Choosing operators to bound an electron attachment energy: 7 electrons in 6 orbitals of O=CH···CH₃···CH₂CH₃ with C1 1.93 Å from C5 and 1.93 Å from C8

The reacting complex O=CH···CH₃···CH₂CH₃, with C1 1.93 Å from C5 and 1.93 Å from C8, in a straight line. Bond lengths in Å: C1–H3 1.08. We keep 7 electrons in 6 delocalized ROHF/6-31G orbitals of the doublet, named by their main parts, and freeze the other 34. Filled in the mean field: 1 = σ(C1–H3), 2 = p(O) + σ(C5–C1–C8), 3 = p(O) − σ(C5–C1–C8). Half filled: 4 = sp(C5) + sp(C8). Empty: 5 = σ*(C5–C1–C8), 6 = σ*(C1–H3).

Let a_p and b_p remove an up and a down electron from orbital p, and E_pq = a_p†a_q + b_p†b_q. Then H = Σ h_pq E_pq + ½ Σ (pq|rs) (E_pq E_rs − δ_qr E_ps) is defined by these rounded integrals, with h_pq = h_qp and (pq|rs) = (qp|rs) = (rs|pq). Any others are set to zero. That can drop small repulsion integrals, apart from their mean field, which we add to h. With that and the rounding, this H is only a model of the active space. Energies are in millihartree.
h11 = −2836, h22 = −2474, h33 = −2289, h44 = −1916, h55 = −1941, h66 = −1885, h12 = 39, h13 = 86, h14 = 54, h15 = 5, h16 = −152, h23 = 46, h24 = −129, h25 = 92, h26 = 16, h34 = 113, h35 = −223, h36 = 10, h45 = −174, h46 = −32, h56 = 20
(11|11) = 640, (11|22) = 299, (11|33) = 327, (11|44) = 293, (11|55) = 419, (11|66) = 613, (22|22) = 447, (22|33) = 372, (22|44) = 307, (22|55) = 310, (22|66) = 276, (33|33) = 369, (33|44) = 313, (33|55) = 363, (33|66) = 314, (44|44) = 347, (44|55) = 354, (44|66) = 279, (55|55) = 491, (55|66) = 416, (66|66) = 639
(12|12) = 42, (13|13) = 25, (14|14) = 17, (15|15) = 23, (16|16) = 144, (23|23) = 149, (24|24) = 64, (25|25) = 41, (26|26) = 11, (34|34) = 92, (35|35) = 78, (36|36) = 9, (45|45) = 99, (46|46) = 9, (56|56) = 24
(11|12) = −78, (11|13) = −35, (11|14) = −52, (11|16) = 10, (11|23) = −72, (11|24) = 35, (11|25) = −47, (11|34) = 11, (11|35) = 97, (11|45) = 14, (11|46) = 22, (22|12) = 44, (22|16) = 21, (22|23) = 97, (22|24) = 10, (22|34) = −83, (22|45) = 73, (22|56) = −10, (33|12) = 10, (33|16) = 44, (33|23) = 24, (33|24) = −13, (33|25) = −22, (33|26) = −8, (33|34) = −15, (33|35) = 19, (33|45) = 12, (44|13) = −8, (44|14) = 18, (44|16) = 20, (44|23) = −41, (44|24) = 24, (44|25) = 27, (44|34) = 9, (44|35) = −17, (44|46) = −10, (55|12) = −27, (55|13) = −18, (55|16) = 90, (55|23) = −97, (55|24) = 21, (55|25) = −26, (55|26) = −22, (55|34) = 36, (55|35) = 70, (55|45) = −9, (55|46) = −10, (66|12) = −82, (66|13) = −30, (66|14) = −54, (66|16) = −13, (66|23) = −78, (66|24) = 28, (66|25) = −52, (66|34) = 21, (66|35) = 101, (66|46) = 30
(12|14) = 16, (12|15) = −9, (12|23) = 43, (12|24) = 9, (12|25) = 17, (12|34) = −39, (12|35) = −21, (12|45) = 32, (12|46) = −8, (12|56) = −14, (13|15) = 16, (13|23) = 21, (13|24) = −24, (13|34) = 10, (13|35) = −16, (13|36) = 10, (13|45) = −16, (13|56) = 18, (14|16) = 13, (14|23) = −9, (14|24) = 11, (14|25) = 14, (14|35) = −11, (14|45) = 8, (15|36) = 12, (15|56) = 19, (16|23) = −26, (16|25) = −23, (16|26) = −33, (16|35) = 44, (16|46) = −28, (23|24) = −35, (23|26) = 10, (23|34) = −69, (23|35) = −39, (23|45) = 35, (23|56) = −9, (24|25) = 22, (24|34) = −37, (24|35) = 16, (24|45) = 56, (24|56) = −13, (25|35) = −41, (25|45) = 9, (26|35) = −10, (34|45) = −86, (34|56) = 18, (35|45) = 19, (36|56) = 12, (45|56) = −20

Let E₁ be the lowest energy of this finite-basis H for 7 electrons with total spin 1/2 (sector 1), and E₂ that for 8 electrons with total spin 0 (sector 2), in the same orbitals. To bound E₂ − E₁ we need both energies from both sides. ⟨H⟩ is linear in the moments γ_pq = ⟨E_pq⟩ and Γ(pq|rs) = ⟨E_pq E_rs⟩ − δ_qr γ_ps, the spin-free one- and two-electron reduced density matrices (RDMs). As H is real, we can take the state to be real, with γ_pq = γ_qp and Γ(pq|rs) = Γ(rs|pq) = Γ(qp|sr). Minimizing ⟨H⟩ over all values of the moments that meet a chosen set of necessary conditions is a semidefinite program, and gives a lower bound (the variational 2-RDM method, or bootstrap).

Our operators are the excitations E_pq, the triplet excitations M_pq = √6 b_p†a_q, the singlet pairs S_pq = b_q a_p + b_p a_q, the triplet pairs T_pq = √6 a_q a_p, the hole pairs S† and T†, and c_p = √2 a_p and c†. The square roots only clear fractions. Averaging a state over all directions of its spin leaves γ and Γ unchanged, so we always do so, for trial states too. Then γ and Γ determine the averages of our operators' products. Normal ordering gives
⟨S_pq†S_rs⟩ = Γ(pr|qs) + Γ(ps|qr)
For holes, add 2δ_pq w_rs + 2δ_rs w_pq − δ_ps w_rq − δ_rq w_ps to each Γ(pq|rs), where w = δ − γ.

The N-representability conditions that we impose are:
- Sum rules, two for the number of electrons and one for the total spin: in sector 1, Σ γ_pp = 7, Σ_r Γ(pq|rr) = 6γ_pq and Σ Γ(pq|qp) = −12, and in sector 2, Σ γ_pp = 8, Σ_r Γ(pq|rr) = 7γ_pq and Σ_r Γ(pr|rq) = −2γ_pq.
- Box bounds: 0 ≤ γ_pp ≤ 2, 0 ≤ Γ(pp|qq) ≤ 4, and any other γ is within ±1 and Γ within ±2.
- ⟨A†A⟩ ≥ 0 for each single operator A above.
- The square O†O has ⟨O†O⟩ ≥ 0 for every real combination O of the operators in a chosen basis, so that their moment matrix ⟨A†B⟩ is positive semidefinite. It has a block for each type of operator, and the constant 1 counts as type E. Complete blocks give the P (S, T), Q (S†, T†) and G (E, M) conditions.

This H is small enough to diagonalize, so we do that first. To make a trial state for each sector, we take the main kets of its exact lowest state, and optimize and round their amplitudes. Each trial state, which we don't normalize, gives an upper bound. In its kets, pq creates the singlet pair a_p†b_q† + a_q†b_p†, pp creates a_p†b_p†, and a lone p creates a_p†.
ψ₁ = 200|11 22 33 4⟩ − 17|11 22 55 4⟩ − 16|11 22 45 3⟩ − 16|22 33 66 4⟩ + 12|11 22 34 5⟩ − 9|11 23 55 4⟩ + 9|11 33 45 2⟩ − 7|11 24 33 5⟩ − 6|11 33 55 4⟩ − 4|12 33 66 4⟩ − 4|22 33 66 1⟩ − 3|11 22 33 5⟩ + 3|11 22 55 3⟩ − 3|16 22 35 4⟩ + 3|22 33 44 1⟩ + 2|11 33 44 5⟩ + 2|11 35 44 2⟩ + 2|13 22 56 4⟩ + 2|16 25 33 4⟩ + 2|22 33 44 6⟩ − 2|22 33 55 4⟩ + 2|22 45 66 3⟩ + 2|22 55 66 4⟩ + 2|25 33 44 1⟩ + |11 26 35 4⟩ + |23 55 66 4⟩ − |33 45 66 2⟩
Its energy is U₁ ≈ −10499.901, and its correlation energy, counted from its first ket, is 55. The orbitals hold 1.98, 1.98, 1.95, 1.00, 0.06 and 0.02 electrons, each rounded separately.

ψ₂ = 200|11 22 33 44⟩ − 21|11 22 33 55⟩ − 16|22 33 44 66⟩ − 11|11 22 44 55⟩ − 6|11 23 44 55⟩ − 5|11 33 44 55⟩ + 4|11 22 34 55⟩ − 4|12 33 44 66⟩ − 4|14 22 33 66⟩ + 3|11 22 33 46⟩ − 3|11 22 35 44⟩ − 3|16 22 33 44⟩ − 3|16 22 35 44⟩ − 2|11 25 33 44⟩ + 2|13 22 44 56⟩ + 2|16 22 33 55⟩ + 2|16 25 33 44⟩ − 2|22 33 44 55⟩ + |11 22 34 56⟩ + |11 24 33 55⟩ + |11 26 35 44⟩ − |11 33 44 66⟩ + |22 33 55 66⟩ + |22 44 55 66⟩ + |23 44 55 66⟩
Its energy is U₂ ≈ −10400.094, and its correlation energy, counted from its first ket, is 39. The orbitals hold 1.98, 2.00, 1.99, 1.98, 0.04 and 0.02 electrons, each rounded separately. We also solve each sector with complete blocks beforehand, and use those bounds and the exact energies to decide when to stop.

Each sector's gap is its U minus its lower bound, a gain is a rise of that bound, and the window on E₂ − E₁ is the sum of the two gaps. We use one basis for both sectors. We start with these operators in the basis:
Complete blocks: E, M
The bounds are then −10522.75 and −10412.31.

At each step we look for single operators or groups of up to three that would rule out either sector's minimizer, and shortlist them by cheap estimates that use the trial states. We try each candidate by solving both sectors again, and keep the one that narrows the window most per operator. Those that we show or work through are picked afterwards: the winner, the best for each sector alone, and a sample that favours the better ones. We give each with the lowest eigenvalue that its block would have at each sector's minimizer. It can gain only where that is negative. Choices are made before rounding, and ties or very near ties are broken arbitrarily. Gains, losses and computed bounds follow from the rounded gaps, so a very small gain or loss shows as zero. Moments, matrix entries, weights and other diagnostics are each rounded from unrounded values, so they can disagree in the last digits, or show as zero when small. Numbers are computed in floating point unless they are called proved. Proved bounds are rounded outwards, and their differences come from the printed numbers. By the minimizer we mean the optimal moments, taken near their analytic centre if they aren't unique.

The dual solution is a certificate: it writes ⟨H⟩ as the bound plus nonnegative terms, such as weighted squares. A term's slack is its value in ψ, so the slacks add up to the gap and show where the bound, or ψ, falls short. In a tight certificate, an operator's square can therefore have a large weight only if the operator nearly annihilates ψ. A certificate's split into squares isn't unique, so squares that we quote in different places can come from different splits.

Step 1. The gaps are 22.85 and 12.22. We try 20 candidates, and show 10.
The minimizer in sector 2 has Γ(34|34) = −0.015 (0.011 in ψ₂; coefficient 92 in ⟨H⟩, counting every term with this moment), Γ(44|44) = 1.952 (1.974 in ψ₂), Γ(35|35) = −0.16 (−0.11 in ψ₂; coefficient 78 in ⟨H⟩), γ33 = 1.980, γ44 = 1.965, γ55 = 0.06, Γ(33|33) = 1.968, Γ(45|45) = −0.25 and Γ(55|55) = 0.06. For O = S44† + 0.9 S33† + 0.2 S55†,
⟨O†O⟩ = [4 − 4γ44 + 2Γ(44|44)] + 0.81[4 − 4γ33 + 2Γ(33|33)] + 0.04[4 − 4γ55 + 2Γ(55|55)] + 3.6Γ(34|34) + 0.8Γ(45|45) + 0.72Γ(35|35) = 0.044 + 0.013 + 0.155 − 0.054 − 0.200 − 0.115 = −0.157, against 0.009 in ψ₂.
add | eigenvalue in sector 1 | in sector 2 | gain in sector 1 | in sector 2
S11†, S44† | −0.16 | 0.029 | 0.46 | 0.00
S22†, S23† | −0.026 | −0.00078 | 0.55 | 0.00
S22†, S33†, S44† | −0.35 | −0.015 | 3.50 | 0.03
S22†, S33†, S55† | −0.058 | −0.029 | 0.36 | 0.21
S33†, S44† | −0.25 | −0.0013 | 1.55 | 0.00
S33†, S44†, S55† | −0.29 | −0.085 | 2.16 | 1.50
S44†, S55† | −0.0059 | −0.019 | 0.04 | 0.24
T13†, T24†, T34† | 0.0028 | −0.020 | 0.00 | 0.52
T24†, T34† | 0.0029 | −0.019 | 0.00 | 0.50
T25†, T35† | 0.024 | −0.019 | 0.00 | 0.58
We keep S33†, S44† and S55†. To see why S33† and S55† go together, note that S33†|11 22 55 4⟩ = S55†|11 22 33 4⟩. These kets have amplitudes −17 and 200 in ψ₁, so they cancel in S33† + 0.085 S55†. Its square averages to 0.00008 in ψ₁, against 0.028 for S33† alone. The new certificate in sector 1 has S55† in the square of S33† + 0.86 S44† + 0.14 S55†, with weight 11.

Step 2. The gaps are 20.69 and 10.72. We try 24 candidates, and show 5.
Sector 1. Terms with most slack, taking at most one from each block: the square of E24 + 0.73 E45 + 0.63 E25 + 1.91 + … with weight 88 has 3.3; the square of M45 + 0.76 M24 + 0.5 M25 + 0.32 M35 + … with weight 23 has 2.2.
Sector 2. The off-diagonal moments that lower the minimizer's energy most, relative to ψ₂, are Γ(15|15) = −0.15 (−0.02 in ψ₂; coefficient 23 in ⟨H⟩), Γ(22|34) = 0.006 (−0.012 in ψ₂; coefficient −166 in ⟨H⟩), Γ(45|45) = −0.234 (−0.205 in ψ₂; coefficient 99 in ⟨H⟩) and Γ(25|35) = 0.092 (0.059 in ψ₂; coefficient −82 in ⟨H⟩).
The minimizer in sector 2 has Γ(15|15) = −0.15 (−0.02 in ψ₂; coefficient 23 in ⟨H⟩) and Γ(25|25) = −0.09 (−0.05 in ψ₂; coefficient 41 in ⟨H⟩). For A = S23†, B = S11†, C = S22† and D = S55†,
⟨A†A⟩ = 2 − γ22 − γ33 + Γ(22|33) + Γ(23|32) = 0.003
⟨A†B⟩ = 2Γ(12|13) = −0.007, ⟨B†B⟩ = 4 − 4γ11 + 2Γ(11|11) = 0.032
⟨A†C⟩ = −2γ23 + 2Γ(22|23) = −0.004, ⟨B†C⟩ = 2Γ(12|12) = −0.001, ⟨C†C⟩ = 4 − 4γ22 + 2Γ(22|22) = 0.012
⟨A†D⟩ = 2Γ(25|35) = 0.185, ⟨B†D⟩ = 2Γ(15|15) = −0.310, ⟨C†D⟩ = 2Γ(25|25) = −0.180, ⟨D†D⟩ = 4 − 4γ55 + 2Γ(55|55) = 3.88
So O = A − 0.9B − 0.9C − 0.2D has ⟨O†O⟩ = −0.038, against 0.10 in ψ₂.
add | eigenvalue 1 | eigenvalue 2 | gain 1 | gain 2
S11, S44, S66 | −0.0052 | 0.0086 | 0.00 | 0.00
S11†, S22†, S23† | −0.33 | −0.079 | 3.66 | 3.64
S11†, S22†, S66† | −0.35 | −0.10 | 3.60 | 2.72
S15† | −0.0021 | −0.000002 | 0.02 | 0.00
S22† | −0.25 | −0.040 | 2.16 | 1.28
We keep S22†, which puts a singlet pair into p(O) + σ(C5–C1–C8). Since S22† puts an electron into the nearly full p(O) + σ(C5–C1–C8), it nearly annihilates ψ₁, and its square averages to only 0.0038 there. The new certificate in sector 1 has S22† in the square of S44† + 0.96 S22† + 0.58 S33† + 0.14 S55†, with weight 8.8, and its cross terms with S22† supply 34 of the coefficient 64 of Γ(24|24) in ⟨H⟩.

Step 3. The gaps are 18.53 and 9.44. We try 23 candidates, and show 6.
Sector 2. Slack in each block or other part of the certificate, leaving out any that rounds to zero: single operators 0.1, E 6.2, M 3.0, S† 0.1.
The minimizer in sector 2 has Γ(24|34) = 0.003 (−0.006 in ψ₂; coefficient −74 in ⟨H⟩) and Γ(22|33) = 3.948 (3.971 in ψ₂). For A = S23†, B = S44† and C = S55†,
⟨A†A⟩ = 2 − γ22 − γ33 + Γ(22|33) + Γ(23|32) = 0.001
⟨A†B⟩ = 2Γ(24|34) = 0.007, ⟨B†B⟩ = 4 − 4γ44 + 2Γ(44|44) = 0.054
⟨A†C⟩ = 2Γ(25|35) = 0.20, ⟨B†C⟩ = 2Γ(45|45) = −0.45, ⟨C†C⟩ = 4 − 4γ55 + 2Γ(55|55) = 3.89
So O = A − 0.8B − 0.1C has ⟨O†O⟩ = −0.049, against 0.0012 in ψ₂.
add | eigenvalue 1 | eigenvalue 2 | gain 1 | gain 2
S11, S44, S66 | −0.015 | 0.0076 | 0.01 | 0.00
S11† | −0.18 | −0.036 | 0.61 | 0.37
S23† | −0.032 | −0.034 | 0.99 | 1.91
S24† | −0.020 | −0.010 | 0.41 | 0.29
S45† | −0.018 | −0.00074 | 0.14 | 0.01
S66† | −0.011 | −0.019 | 0.14 | 0.58
We keep S23†, which puts a singlet pair into p(O) + σ(C5–C1–C8) and p(O) − σ(C5–C1–C8). Since S23† puts an electron into the nearly full p(O) + σ(C5–C1–C8), it nearly annihilates ψ₂, and its square averages to only 0.0036 there. The new certificate in sector 2 has S23† in the square of S23† − 0.36 S44† − 0.15 S22† − 0.08 S55† + …, with weight 134, and its cross terms with S23† supply −43 of the coefficient −82 of Γ(25|35) in ⟨H⟩.

Step 4. The gaps are 17.54 and 7.53. We try 23 candidates, and show 8.
The minimizer in sector 2 has Γ(15|15) = −0.16 (−0.02 in ψ₂; coefficient 23 in ⟨H⟩). For A = S11†, B = S55† and C = S66†,
⟨A†A⟩ = 4 − 4γ11 + 2Γ(11|11) = 0.030
⟨A†B⟩ = 2Γ(15|15) = −0.31, ⟨B†B⟩ = 4 − 4γ55 + 2Γ(55|55) = 3.90
⟨A†C⟩ = 2Γ(16|16) = −0.35, ⟨B†C⟩ = 2Γ(56|56) = 0.01, ⟨C†C⟩ = 4 − 4γ66 + 2Γ(66|66) = 3.94
So O = A + 0.1B + 0.1C has ⟨O†O⟩ = −0.023, against 0.034 in ψ₂.
add | eigenvalue 1 | eigenvalue 2 | gain 1 | gain 2
S11† | −0.15 | −0.034 | 0.51 | 0.45
S11†, S66† | −0.18 | −0.080 | 1.49 | 1.52
S16† | −0.00033 | −0.0053 | 0.01 | 0.06
S25† | −0.0063 | −0.0023 | 0.14 | 0.11
S45† | −0.017 | −0.0023 | 0.94 | 0.04
S46† | −0.00042 | −0.0013 | 0.02 | 0.03
S56† | −0.00094 | −0.00060 | 0.05 | 0.03
T23†, T24† | 0.011 | −0.0068 | 0.00 | 0.23
We keep S11† and S66†. Note that S11†|22 33 44 66⟩ = S66†|11 22 33 44⟩. These kets have amplitudes −16 and 200 in ψ₂, so they cancel in S11† + 0.08 S66†. Its square averages to 0.00054 in ψ₂, against 0.026 for S11† alone. The new certificate in sector 2 has S66† in the square of S11† + 0.32 S44† + 0.24 S33† + 0.09 S66† + …, with weight 55, and its cross terms with S66† supply 6.3 of the coefficient 9 of Γ(46|46) in ⟨H⟩.

Step 5. The gaps are 16.05 and 6.01. We try 22 candidates, and show 6.
Sector 1. Slack by part: single operators 0.1, E 9.8, M 5.3, S† 0.9.
Sector 1. Off the diagonal, the energy is lowered most by Γ(22|34) = 0.023 (−0.009 in ψ₁; coefficient −166 in ⟨H⟩), Γ(45|45) = −0.05 (0.00 in ψ₁; coefficient 99 in ⟨H⟩), Γ(35|35) = −0.22 (−0.16 in ψ₁; coefficient 78 in ⟨H⟩) and γ35 = 0.026 (0.018 in ψ₁; coefficient −446 in ⟨H⟩).
Sector 2. Terms with most slack: the square of E56 − 0.82 E45 + 0.76 E66 − 3.45 + … with weight 56 has 1.2; the square of S11† + 0.52 S44† − 0.5 S23† + 0.33 S22† + … with weight 48 has 0.42.
The minimizer in sector 1 has Γ(24|25) = −0.06 (−0.01 in ψ₁; coefficient 44 in ⟨H⟩) and Γ(23|24) = 0.009 (−0.001 in ψ₁; coefficient −70 in ⟨H⟩). For A = S34†, B = S22† and C = S45†,
⟨A†A⟩ = 2 − γ33 − γ44 + Γ(33|44) + Γ(34|43) = 0.03
⟨A†B⟩ = 2Γ(23|24) = 0.018, ⟨B†B⟩ = 4 − 4γ22 + 2Γ(22|22) = 0.02
⟨A†C⟩ = −γ35 + Γ(34|45) + Γ(35|44) = 0.20, ⟨B†C⟩ = 2Γ(24|25) = −0.12, ⟨C†C⟩ = 2 − γ44 − γ55 + Γ(44|55) + Γ(45|54) = 0.99
So O = A − 0.9B − 0.3C has ⟨O†O⟩ = −0.082, against 0.0092 in ψ₁.
add | eigenvalue 1 | eigenvalue 2 | gain 1 | gain 2
S16† | −0.00050 | −0.0026 | 0.00 | 0.03
S34† | −0.019 | −0.012 | 0.58 | 0.75
S34†, S45† | −0.065 | −0.012 | 2.45 | 0.85
S45† | −0.016 | −0.0025 | 0.82 | 0.04
T16, T26 | −0.0024 | 0.010 | 0.05 | 0.00
T16, T26, T35 | −0.0041 | 0.0092 | 0.10 | 0.00
We keep S34† and S45†. Note that S34†|11 22 34 5⟩ = 2 S45†|11 22 33 4⟩ and S34†|11 22 45 3⟩ = −S45†|11 22 33 4⟩. In ψ₁, |11 22 34 5⟩, |11 22 45 3⟩ and |11 22 33 4⟩ have amplitudes 12, −16 and 200, so they cancel in S34† − 0.2 S45†. Its square averages to 0.0034 in ψ₁, against 0.048 for S34† alone. The new certificate in sector 1 has S45† in the square of S23† − 0.75 S34† + 0.51 S33† + 0.42 S22† + 0.18 S45† + …, with weight 50, and its cross terms with S45† supply 15 of the coefficient 44 of Γ(24|25) in ⟨H⟩.

Step 6. The gaps are 13.60 and 5.16. We try 20 candidates, and show 9.
Sector 1. Terms with most slack: the square of E45 − 0.77 E34 + 0.68 E24 + 0.39 E22 + … with weight 121 has 2.3; the square of M45 − 0.57 M34 − 0.44 M11 + 0.44 M24 + … with weight 17 has 1.3; the square of S11† + 0.51 S44† + 0.48 S33† + 0.47 S22† + … with weight 27 has 0.8.
The minimizer in sector 2 has γ55 = 0.044 (0.037 in ψ₂) and Γ(34|45) = 0.033 (0.027 in ψ₂; coefficient −172 in ⟨H⟩). For A = S45†, B = S15† and C = S34†,
⟨A†A⟩ = 2 − γ44 − γ55 + Γ(44|55) + Γ(45|54) = 0.0026
⟨A†B⟩ = −γ14 + Γ(14|55) + Γ(15|54) = −0.0063, ⟨B†B⟩ = 2 − γ11 − γ55 + Γ(11|55) + Γ(15|51) = 0.010
⟨A†C⟩ = −γ35 + Γ(34|45) + Γ(35|44) = 0.0022, ⟨B†C⟩ = Γ(13|54) + Γ(14|53) = 0.0007, ⟨C†C⟩ = 2 − γ33 − γ44 + Γ(33|44) + Γ(34|43) = 0.004
So O = A + 0.5B − 0.5C has ⟨O†O⟩ = −0.0028, against 0.0016 in ψ₂.
add | eigenvalue 1 | eigenvalue 2 | gain 1 | gain 2
S35, S44, S55 | −0.029 | 0.033 | 0.17 | 0.00
S44, S55 | −0.023 | 0.037 | 0.06 | 0.00
S12† | −0.058 | −0.0062 | 0.61 | 0.40
S14† | −0.010 | −0.012 | 0.11 | 0.68
S15† | −0.0024 | −0.0021 | 0.04 | 0.12
S24† | −0.016 | −0.0073 | 0.73 | 0.36
S25† | −0.011 | −0.0019 | 0.45 | 0.10
S56† | −0.0014 | −0.00034 | 0.06 | 0.03
T16†, T25†, T35† | 0.0026 | −0.0093 | 0.00 | 0.37
We keep S24†, which puts a singlet pair into p(O) + σ(C5–C1–C8) and sp(C5) + sp(C8). Note that S24†|11 24 33 5⟩ = 2 S45†|11 22 33 4⟩ and S24†|11 33 45 2⟩ = −S45†|11 22 33 4⟩. In ψ₁, |11 24 33 5⟩, |11 33 45 2⟩ and |11 22 33 4⟩ have amplitudes −7, 9 and 200, so they cancel in S24† + 0.12 S45†. Its square averages to 0.0012 in ψ₁, against 0.016 for S24† alone. The new certificate in sector 1 has S24† in the square of S24† − 0.38 S23† − 0.21 S22† + 0.07 S45† + …, with weight 107, and its cross terms with S24† supply −82 of the coefficient −166 of Γ(22|34) in ⟨H⟩.

Step 7. The gaps are 12.87 and 4.80. We try 19 candidates, and show 8.
Sector 2. Off the diagonal, the energy is lowered most by Γ(15|15) = −0.09 (−0.02 in ψ₂; coefficient 23 in ⟨H⟩), Γ(16|46) = 0.067 (0.039 in ψ₂; coefficient −56 in ⟨H⟩), Γ(11|35) = −0.063 (−0.055 in ψ₂; coefficient 194 in ⟨H⟩) and γ45 = 0.004 (0.001 in ψ₂; coefficient −348 in ⟨H⟩).
The minimizer in sector 1 has Γ(45|45) = −0.052 (0.00 in ψ₁; coefficient 99 in ⟨H⟩), Γ(44|44) = 0.010 and Γ(55|55) = 0.05. For O = S44 + 0.7 S55,
⟨O†O⟩ = 2Γ(44|44) + 0.98Γ(55|55) + 2.8Γ(45|45) = 0.020 + 0.049 − 0.146 = −0.077, against 0.026 in ψ₁.
add | eigenvalue 1 | eigenvalue 2 | gain 1 | gain 2
S23, S44, S55 | −0.057 | 0.026 | 0.47 | 0.00
S44, S55 | −0.049 | 0.034 | 0.38 | 0.00
S12† | −0.057 | −0.0051 | 0.53 | 0.30
S13† | −0.052 | −0.0031 | 0.29 | 0.08
S14† | −0.0054 | −0.011 | 0.08 | 0.61
S26† | −0.00039 | −0.00062 | 0.00 | 0.02
S35† | −0.019 | −0.0024 | 0.85 | 0.09
T16†, T25†, T35† | 0.0007 | −0.0087 | 0.00 | 0.31
We keep S35†, which puts a singlet pair into p(O) − σ(C5–C1–C8) and σ*(C5–C1–C8). The new certificate in sector 1 has S35† in the square of S35† + 0.88 S44† − 0.53 S23† + 0.23 S24† + …, with weight 36, and its cross terms with S35† supply −39 of the coefficient −78 of Γ(23|35) in ⟨H⟩.

Step 8. The gaps are 12.02 and 4.71. We try 18 candidates, and show 6.
Sector 1. Slack by part: E 7.8, M 3.1, S† 1.1.
Sector 1. Off the diagonal, the energy is lowered most by Γ(22|34) = 0.018 (−0.009 in ψ₁; coefficient −166 in ⟨H⟩), Γ(45|45) = −0.04 (0.00 in ψ₁; coefficient 99 in ⟨H⟩) and Γ(16|16) = −0.176 (−0.158 in ψ₁; coefficient 144 in ⟨H⟩).
The minimizer in sector 1 has Γ(14|34) = −0.031 (0.000 in ψ₁; coefficient 0 in ⟨H⟩), γ11 = 1.97, γ33 = 1.95, γ44 = 1.003, Γ(11|33) = 3.87, Γ(13|31) = −1.93 and Γ(44|44) = 0.011. For O = S13† + S44†,
⟨O†O⟩ = [2 − γ11 − γ33 + Γ(11|33) + Γ(13|31)] + [4 − 4γ44 + 2Γ(44|44)] + 4Γ(14|34) = 0.020 + 0.010 − 0.124 = −0.094, against 0.006 in ψ₁.
add | eigenvalue 1 | eigenvalue 2 | gain 1 | gain 2
S33, S44, S55 | −0.055 | 0.018 | 0.18 | 0.00
S12† | −0.059 | −0.0047 | 0.57 | 0.29
S13† | −0.058 | −0.0026 | 0.29 | 0.08
S14† | −0.0080 | −0.011 | 0.10 | 0.59
T16†, T35†, T45† | 0.0023 | −0.0080 | 0.00 | 0.27
T25†, T35† | 0.0056 | −0.0029 | 0.00 | 0.09
We keep S12†, which puts a singlet pair into σ(C1–H3) and p(O) + σ(C5–C1–C8).

Step 9. The gaps are 11.45 and 4.42. We try 17 candidates, and show 6.
The minimizer in sector 2 has Γ(16|46) = 0.064 (0.039 in ψ₂; coefficient −56 in ⟨H⟩) and Γ(11|14) = 0.0027 (0.0001 in ψ₂; coefficient −104 in ⟨H⟩). For A = S14†, B = S11†, C = S44† and D = S66†,
⟨A†A⟩ = 2 − γ11 − γ44 + Γ(11|44) + Γ(14|41) = 0.003
⟨A†B⟩ = −2γ14 + 2Γ(11|14) = −0.0040, ⟨B†B⟩ = 4 − 4γ11 + 2Γ(11|11) = 0.033
⟨A†C⟩ = −2γ14 + 2Γ(14|44) = −0.005, ⟨B†C⟩ = 2Γ(14|14) = 0.017, ⟨C†C⟩ = 4 − 4γ44 + 2Γ(44|44) = 0.05
⟨A†D⟩ = 2Γ(16|46) = 0.128, ⟨B†D⟩ = 2Γ(16|16) = −0.321, ⟨C†D⟩ = 2Γ(46|46) = 0.00, ⟨D†D⟩ = 4 − 4γ66 + 2Γ(66|66) = 3.94
So O = A − 0.8B + 0.3C − 0.1D has ⟨O†O⟩ = −0.014, against 0.0037 in ψ₂.
add | eigenvalue 1 | eigenvalue 2 | gain 1 | gain 2
S13† | −0.056 | −0.0040 | 0.41 | 0.10
S14† | −0.0062 | −0.0095 | 0.10 | 0.49
S15† | −0.0053 | −0.0024 | 0.10 | 0.16
S56† | −0.0020 | −0.0012 | 0.11 | 0.08
T16, T26, T35 | −0.0022 | 0.0089 | 0.01 | 0.00
T24†, T34† | 0.0023 | −0.0024 | 0.00 | 0.04
We keep S14†, which puts a singlet pair into σ(C1–H3) and sp(C5) + sp(C8).

Step 10. The gaps are 11.35 and 3.93. We try 16 candidates, and show 10.
The minimizer in sector 1 has Γ(45|45) = −0.046 (0.00 in ψ₁; coefficient 99 in ⟨H⟩), Γ(33|33) = 1.93, Γ(34|34) = 0.00, Γ(35|35) = −0.19, Γ(44|44) = 0.004 and Γ(55|55) = 0.04. For O = S44 + 0.8 S55 + 0.1 S33,
⟨O†O⟩ = 2Γ(44|44) + 1.28Γ(55|55) + 0.02Γ(33|33) + 3.2Γ(45|45) + 0.4Γ(34|34) + 0.32Γ(35|35) = 0.008 + 0.051 + 0.039 − 0.147 + 0.000 − 0.061 = −0.110, against 0.020 in ψ₁.
add | eigenvalue 1 | eigenvalue 2 | gain 1 | gain 2
S33, S44, S55 | −0.067 | 0.016 | 0.30 | 0.00
S13† | −0.057 | −0.0029 | 0.49 | 0.11
S13†, S56† | −0.059 | −0.0056 | 0.63 | 0.32
S15† | −0.0066 | −0.0014 | 0.12 | 0.10
S25† | −0.0065 | −0.00032 | 0.24 | 0.02
S26† | −0.0011 | −0.0013 | 0.02 | 0.05
S36† | −0.00085 | −0.00066 | 0.01 | 0.03
S56† | −0.0021 | −0.0016 | 0.10 | 0.09
T16, T26, T35 | −0.0014 | 0.0082 | 0.00 | 0.00
T16†, T35† | 0.0028 | −0.0064 | 0.00 | 0.20
We keep S13†, which puts a singlet pair into σ(C1–H3) and p(O) − σ(C5–C1–C8). The new certificate in sector 1 has S13† in the square of S24† − 0.71 S23† − 0.59 S22† − 0.4 S13† + …, with weight 63, and its cross terms with S13† supply 61 of the coefficient 86 of Γ(12|32) in ⟨H⟩.

Step 11. The gaps are 10.86 and 3.82. We try 15 candidates, and show 9.
Sector 2. Slack by part: single operators 0.10, E 2.29, M 0.84, S† 0.59.
The minimizer in sector 2 has this moment matrix. For A = S13† and B = S56†,
⟨A†A⟩ = 2 − γ11 − γ33 + Γ(11|33) + Γ(13|31) = 0.0025
⟨A†B⟩ = Γ(15|36) + Γ(16|35) = −0.093, ⟨B†B⟩ = 2 − γ55 − γ66 + Γ(55|66) + Γ(56|65) = 1.95
So O = A + 0.05B has ⟨O†O⟩ = −0.0019, against 0.00050 in ψ₂.
add | eigenvalue 1 | eigenvalue 2 | gain 1 | gain 2
S33, S44, S55 | −0.071 | 0.015 | 0.29 | 0.00
S44, S55 | −0.059 | 0.029 | 0.24 | 0.00
S16†, S25† | −0.0083 | −0.0035 | 0.34 | 0.08
S26† | −0.0016 | −0.0014 | 0.03 | 0.05
S56† | −0.0051 | −0.0046 | 0.14 | 0.21
T16†, T25†, T35† | 0.0003 | −0.0071 | 0.00 | 0.25
T16†, T35† | 0.0014 | −0.0059 | 0.00 | 0.17
T24†, T34†, T35† | −0.0022 | −0.0023 | 0.02 | 0.07
T25†, T35† | 0.0015 | −0.0024 | 0.00 | 0.09
We keep S56†, which puts a singlet pair into σ*(C5–C1–C8) and σ*(C1–H3). Note that S13†|13 22 44 56⟩ = −2 S56†|11 22 33 44⟩ and S13†|16 22 35 44⟩ = S56†|11 22 33 44⟩. In ψ₂, |13 22 44 56⟩, |16 22 35 44⟩ and |11 22 33 44⟩ have amplitudes 2, −3 and 200, so they cancel in S13† + 0.035 S56†. Its square averages to 0.000072 in ψ₂, against 0.0025 for S13† alone.

Step 12. The gaps are 10.72 and 3.61. We try 14 candidates, and show 7.
Sector 2. Terms with most slack: the square of E66 + 0.85 E11 + 0.75 E56 − 3.22 + … with weight 68 has 0.8; the square of S11† + 0.63 S44† + 0.35 S33† − 0.35 S12† + … with weight 75 has 0.39.
The minimizer in sector 1 has Γ(13|65) = −0.007 (−0.001 in ψ₁; coefficient 36 in ⟨H⟩) and Γ(33|55) = 0.050 (0.062 in ψ₁). For A = S16†, B = S25† and C = S35†,
⟨A†A⟩ = 2 − γ11 − γ66 + Γ(11|66) + Γ(16|61) = 0.006
⟨A†B⟩ = Γ(12|65) + Γ(15|62) = 0.0045, ⟨B†B⟩ = 2 − γ22 − γ55 + Γ(22|55) + Γ(25|52) = 0.000
⟨A†C⟩ = Γ(13|65) + Γ(15|63) = −0.0060, ⟨B†C⟩ = −γ23 + Γ(23|55) + Γ(25|53) = 0.0007, ⟨C†C⟩ = 2 − γ33 − γ55 + Γ(33|55) + Γ(35|53) = 0.002
So O = A − B + C has ⟨O†O⟩ = −0.014, against 0.012 in ψ₁.
add | eigenvalue 1 | eigenvalue 2 | gain 1 | gain 2
S44, S55 | −0.054 | 0.028 | 0.21 | 0.00
S15† | −0.0025 | −0.0018 | 0.04 | 0.09
S16† | −0.0050 | −0.0035 | 0.13 | 0.03
S16†, S25† | −0.0087 | −0.0042 | 0.34 | 0.07
T15†, T26†, T45† | 0.018 | −0.0036 | 0.00 | 0.11
T24†, T25†, T34† | −0.0025 | −0.0020 | 0.03 | 0.06
T25†, T35† | 0.0018 | −0.0021 | 0.00 | 0.08
We keep S16† and S25†. The new certificate in sector 1 has S16† in the square of S44† − 0.87 S25† + 0.67 S16† + 0.67 S35† + …, with weight 24, and its cross terms with S16† supply 22 of the coefficient 36 of Γ(13|65) in ⟨H⟩.

Step 13. The gaps are 10.38 and 3.54. We try 12 candidates, and show 6.
The minimizer in sector 2 has γ55 = 0.041 (0.037 in ψ₂) and Γ(45|54) = −0.0169 (−0.0148 in ψ₂; coefficient 99 in ⟨H⟩). For A = S45† and B = S15†,
⟨A†A⟩ = 2 − γ44 − γ55 + Γ(44|55) + Γ(45|54) = 0.0019
⟨A†B⟩ = −γ14 + Γ(14|55) + Γ(15|54) = −0.0058, ⟨B†B⟩ = 2 − γ11 − γ55 + Γ(11|55) + Γ(15|51) = 0.0102
So O = A + 0.5B has ⟨O†O⟩ = −0.0014, against 0.0013 in ψ₂.
add | eigenvalue 1 | eigenvalue 2 | gain 1 | gain 2
S44, S55 | −0.061 | 0.028 | 0.23 | 0.00
S44, S55, S66 | −0.068 | 0.017 | 0.26 | 0.00
S15† | −0.0032 | −0.0020 | 0.09 | 0.12
S46† | −0.0032 | −0.00094 | 0.13 | 0.05
T16†, T35† | 0.0037 | −0.0031 | 0.00 | 0.09
T25†, T35† | 0.0014 | −0.0019 | 0.00 | 0.07
We keep S15†, which puts a singlet pair into σ(C1–H3) and σ*(C5–C1–C8). The new certificate in sector 2 has S15† in the square of S45† + 0.41 S24† + 0.41 S15† + 0.35 S35† + …, with weight 81.

Step 14. The gaps are 10.29 and 3.42. We try 11 candidates, and show 7.
The minimizer in sector 1 has Γ(45|45) = −0.049 (0.00 in ψ₁; coefficient 99 in ⟨H⟩), Γ(44|44) = 0.005 and Γ(55|55) = 0.04. For O = S44 + 0.7 S55,
⟨O†O⟩ = 2Γ(44|44) + 0.98Γ(55|55) + 2.8Γ(45|45) = 0.010 + 0.039 − 0.137 = −0.088, against 0.026 in ψ₁.
add | eigenvalue 1 | eigenvalue 2 | gain 1 | gain 2
S44, S55 | −0.063 | 0.028 | 0.23 | 0.00
S44, S55, S66 | −0.069 | 0.016 | 0.25 | 0.00
S36† | −0.0012 | −0.0010 | 0.02 | 0.05
S46† | −0.0029 | −0.0011 | 0.11 | 0.07
T16†, T25†, T35† | 0.0011 | −0.0046 | 0.00 | 0.19
T16†, T35† | 0.0032 | −0.0033 | 0.00 | 0.08
T24†, T25†, T34† | −0.0018 | −0.0025 | 0.02 | 0.08
We keep S46†, which puts a singlet pair into sp(C5) + sp(C8) and σ*(C1–H3).

Step 15. The gaps are 10.18 and 3.35. We try 10 candidates, and show 8.
Sector 1. Terms with most slack: the square of E45 − 0.82 E34 + 0.57 E24 − 0.49 + … with weight 137 has 2.1; the square of M16 + 0.98 M11 + 0.8 M66 − 0.29 M21 + … with weight 44 has 0.9.
The minimizer in sector 1 has Γ(45|45) = −0.050 (0.00 in ψ₁; coefficient 99 in ⟨H⟩), Γ(44|44) = 0.005 and Γ(55|55) = 0.04. For O = S44 + 0.7 S55,
⟨O†O⟩ = 2Γ(44|44) + 0.98Γ(55|55) + 2.8Γ(45|45) = 0.010 + 0.039 − 0.140 = −0.091, against 0.026 in ψ₁.
add | eigenvalue 1 | eigenvalue 2 | gain 1 | gain 2
S33, S44, S55 | −0.076 | 0.014 | 0.29 | 0.00
S44, S55 | −0.063 | 0.028 | 0.23 | 0.00
S26† | −0.0010 | −0.00070 | 0.03 | 0.03
S36† | −0.0012 | −0.00061 | 0.02 | 0.03
T16†, T25†, T35† | 0.0011 | −0.0046 | 0.00 | 0.19
T24†, T25†, T34† | −0.0021 | −0.0024 | 0.03 | 0.07
T24†, T34†, T35† | −0.0016 | −0.0024 | 0.01 | 0.08
T25†, T35†, T36† | 0.0007 | −0.0035 | 0.00 | 0.18
We keep S44 and S55. The new certificate in sector 1 has S55 in the square of S44 + 0.49 S55, with weight 6.3.

Step 16. The gaps are 9.95 and 3.35. We try 21 candidates, and show 9.
The minimizer in sector 1 has Γ(45|45) = −0.0217 (0.000 in ψ₁; coefficient 99 in ⟨H⟩), Γ(22|22) = 1.97, Γ(24|24) = −0.001, Γ(25|25) = −0.078, Γ(44|44) = 0.0106 and Γ(55|55) = 0.0444. For O = S44 + 0.5 S55 + 0.02 S22,
⟨O†O⟩ = 2Γ(44|44) + 0.5Γ(55|55) + 0.0008Γ(22|22) + 2Γ(45|45) + 0.08Γ(24|24) + 0.04Γ(25|25) = 0.02120 + 0.02220 + 0.00158 − 0.04340 − 0.00008 − 0.00312 = −0.00162, against 0.014 in ψ₁.
add | eigenvalue 1 | eigenvalue 2 | gain 1 | gain 2
S11, S33, S66 | −0.044 | −0.017 | 0.24 | 0.10
S14 | −0.00055 | 0.028 | 0.00 | 0.00
S16 | −0.00016 | 0.010 | 0.00 | 0.00
S22 | −0.0013 | 0.025 | 0.01 | 0.00
S23, S33, S66 | −0.034 | −0.0032 | 0.17 | 0.01
S34 | −0.00028 | 0.023 | 0.00 | 0.00
S35 | −0.00088 | 0.027 | 0.00 | 0.00
S26† | −0.0010 | −0.00070 | 0.03 | 0.03
T16†, T25†, T35† | 0.0013 | −0.0046 | 0.00 | 0.19
We keep S11, S33 and S66.

With 24 operators added, the gaps are 9.71 and 3.25. We stop here to keep the program small. Complete blocks would leave 8.61 and 1.939. This is what each of the earlier choices is now worth:
operators | loss in sector 1 if removed | in sector 2
S33†, S44†, S55† | 9.58 | 6.84
S22† | 3.82 | 1.54
S23† | 1.99 | 1.68
S11†, S66† | 1.79 | 1.50
S34†, S45† | 3.37 | 0.75
S24† | 0.88 | 0.37
S35† | 0.48 | 0.18
S12† | 0.82 | 0.23
S14† | 0.25 | 0.42
S13† | 0.48 | 0.26
S56† | 0.15 | 0.22
S16†, S25† | 0.52 | 0.19
S15† | 0.09 | 0.14
S46† | 0.11 | 0.07
S44, S55 | 0.47 | 0.10

The sum-of-squares certificate for the conditions that we chose, rounded to rational numbers and verified in exact arithmetic, proves E₁ ≥ −10509.62. These are some of its main squares:
weight | operator | slack
393 | E16 − 0.2 E26 + 0.16 E11 − 0.42 + … | 0.7
270 | E66 + 0.9 E11 − 0.26 E14 − 1.92 + … | 0.5
157 | E45 − 0.79 E34 + 0.53 E24 − 0.79 + … | 1.6
121 | E35 + 0.53 E55 − 0.46 E23 − 1.31 + … | 0.5

The sum-of-squares certificate for the conditions that we chose, rounded to rational numbers and verified in exact arithmetic, proves E₂ ≥ −10403.35. These are some of its main squares:
weight | operator | slack
397 | E16 − 0.28 E66 − 0.22 E26 + 0.27 + … | 0.38
221 | E66 + 0.92 E11 + 0.37 E35 − 2.72 + … | 0.35
92 | S11† − 0.42 S12† − 0.39 S14† + 0.14 S22† + … | 0.22
49 | M45 − 0.49 M24 − 0.37 M23 + 0.33 M43 + … | 0.09

With the trial states, we have proved −10509.62 ≤ E₁ ≤ −10499.90 and −10403.35 ≤ E₂ ≤ −10400.09, and so 96.55 ≤ E₂ − E₁ ≤ 109.53. In particular, sector 1 is the lower. This holds for this rounded H, and is not a bound for the real molecule. Our earlier diagonalization gave E₂ − E₁ ≈ 100.27.